Is there a bond in the 6hδu state of an electron and the charges 0.8 and 0.8?

An electron in ℝ³ has H = −½Δ − 0.8/r_A − 0.8/r_B in atomic units, with A and B fixed R apart. In ξ = (r_A+r_B)/R and η = (r_B−r_A)/R, the level that becomes 6h in the united atom, 6hδu, has axial angular momentum m = 2, no node in ξ and 3 nodes in η. With its energy E(R), does W = E + 0.64/R have a well, or dip under its limit at infinite R?

Bounds are rounded outwards (lower ones down, upper ones up), with the well's depth rounded down and distances after "good to" up. The percentage comes from the printed numbers.

At large R, 6hδu becomes the antisymmetric pair of n = 4 parabolic states with n₁ = 0, n₂ = 1, at −1/50. There W ≈ −1/50 − 4/(25R) − 6/R² + 90/R³ (uncertified), which attracts at long range through the charges 0.8 and −0.2 of the fragments.

With E = −2p²/R², 2r_Ar_B(H−E) is the sum of X = −∂(ξ²−1)∂ + 4/(ξ²−1) + p²(ξ²−1) − 1.6Rξ on ξ > 1 and Y = −∂(1−η²)∂ + 4/(1−η²) + p²(1−η²) on |η| < 1. X's lowest eigenvalue α and Y's fourth β grow with p and cancel at the level, so 6hδu lies above a trial energy exactly when α + β > 0 there. On Laguerre and Legendre series, X and Y are diagonal plus a sum of squares. Dropping the squares beyond a cut gives exact floors under α and β, and zeroing the coefficients beyond it gives ceilings.
An uncertified scan of the curve suggests three distances, and their energies the trial value W = −0.0234, where p² = 0.32R + 0.0117R²:
R = 50, p² ≈ 45.250: α ≥ −56.33 and β ≥ 56.44, so α + β ≥ 0.11.
R = 60, p² ≈ 61.320: α ≤ −66.14 and β ≤ 65.94, so α + β ≤ −0.2.
R = 70, p² ≈ 79.730: α ≥ −75.9 and β ≥ 76.3, so α + β ≥ 0.4.
So W is under −0.0234 at 60 but above it at 50 and 70, and has a minimum between. Shorter cuts at N Laguerre and L Legendre terms of the right parity show how many that takes:
N | L | W(50) ≥ | W(60) ≤ | W(70) ≥ | well? | time
2 | 3 | −0.02713 | −0.02309 | −0.02857 | undecided | 4 ms
2 | 4 | −0.02384 | −0.02344 | −0.02450 | undecided | 4 ms
3 | 5 | −0.02334 | −0.02349 | −0.02324 | yes | 4 ms

Closer triples narrow it. W(58) is at least 8.8×10⁻⁷ under W(56) and 2.0×10⁻⁵ under W(60). W(57) is at least 1.8×10⁻⁷ under W(56.8) and 5.0×10⁻⁸ under W(57.2). So a minimum lies within 0.2 of 57, where W ≤ −0.02352.

Here are more enclosures along 6hδu. The kinetic energy T, and W's slope, which the virial theorem gives as −(W+T)/R from unrounded values, are uncertified.
R | E | W + 1/50 | T | slope
34 | [−0.03855, −0.03854] | [0.00027, 0.00029] | 0.0361 | −0.00048
46 | [−0.03689, −0.03688] | [−0.00298, −0.00296] | 0.0285 | −0.00012
58 | [−0.03456, −0.03455] | [−0.00353, −0.00351] | 0.0232 | 5×10⁻⁶
71 | [−0.03219, −0.03218] | [−0.00318, −0.00316] | 0.0205 | 3.8×10⁻⁵
91 | [−0.02946, −0.02945] | [−0.00243, −0.00241] | 0.0195 | 3.3×10⁻⁵
140 | [−0.02600, −0.02599] | [−0.00143, −0.00141] | 0.0197 | 1.2×10⁻⁵
200 | [−0.02415, −0.02414] | [−0.00095, −0.00094] | 0.0199 | 5.4×10⁻⁶

To cover the gaps between these points, note that the product RE falls as R grows, with slope −T. So a floor under E at R keeps W ≥ −0.027 inwards as far as (RE + 0.64)/(−0.027):
E(200) ≥ −0.0242 gives RW ≥ −4.2, good to 156.
E(156) ≥ −0.0254 gives RW ≥ −3.3224, good to 124.
E(124) ≥ −0.0269 gives RW ≥ −2.6956, good to 100.
E(100) ≥ −0.0286 gives RW ≥ −2.22, good to 83.
E(83) ≥ −0.0305 gives RW ≥ −1.8915, good to 71.
E(71) ≥ −0.0322 gives RW ≥ −1.6462, good to 61.
E(61) ≥ −0.034 gives RW ≥ −1.434, good to 53.2.
E(53.2) ≥ −0.0356 gives RW ≥ −1.25392, good to 46.5.
E(46.5) ≥ −0.0368 gives RW ≥ −1.0712, good to 39.7.
E(39.7) ≥ −0.038 gives RW ≥ −0.8686, good to 32.2.
E(32.2) ≥ −0.0387 gives RW ≥ −0.60614, good to 22.5.
E(22.5) ≥ −0.0383 gives RW ≥ −0.22175, good to 9.
E(9) ≥ −0.0362 gives RW ≥ 0.3142, good to 0.
That is 13 steps. W ≥ −0.0241 takes 35 steps (0.1 s). W ≥ −0.0236 takes 93 steps (0.3 s).

So the least W for R ≤ 200 is in [−0.0236, −0.02352], a gap of 2.3% of the depth 0.00352 that comes next. 6hδu is bound by at least 0.00352 hartree (0.095 eV) against −1/50. Multiplying both charges by t, at R/t, multiplies E by t² and the repulsion by t³, so it stays bound for t < 1 + 0.00352×57/0.64, which is at least 1.31.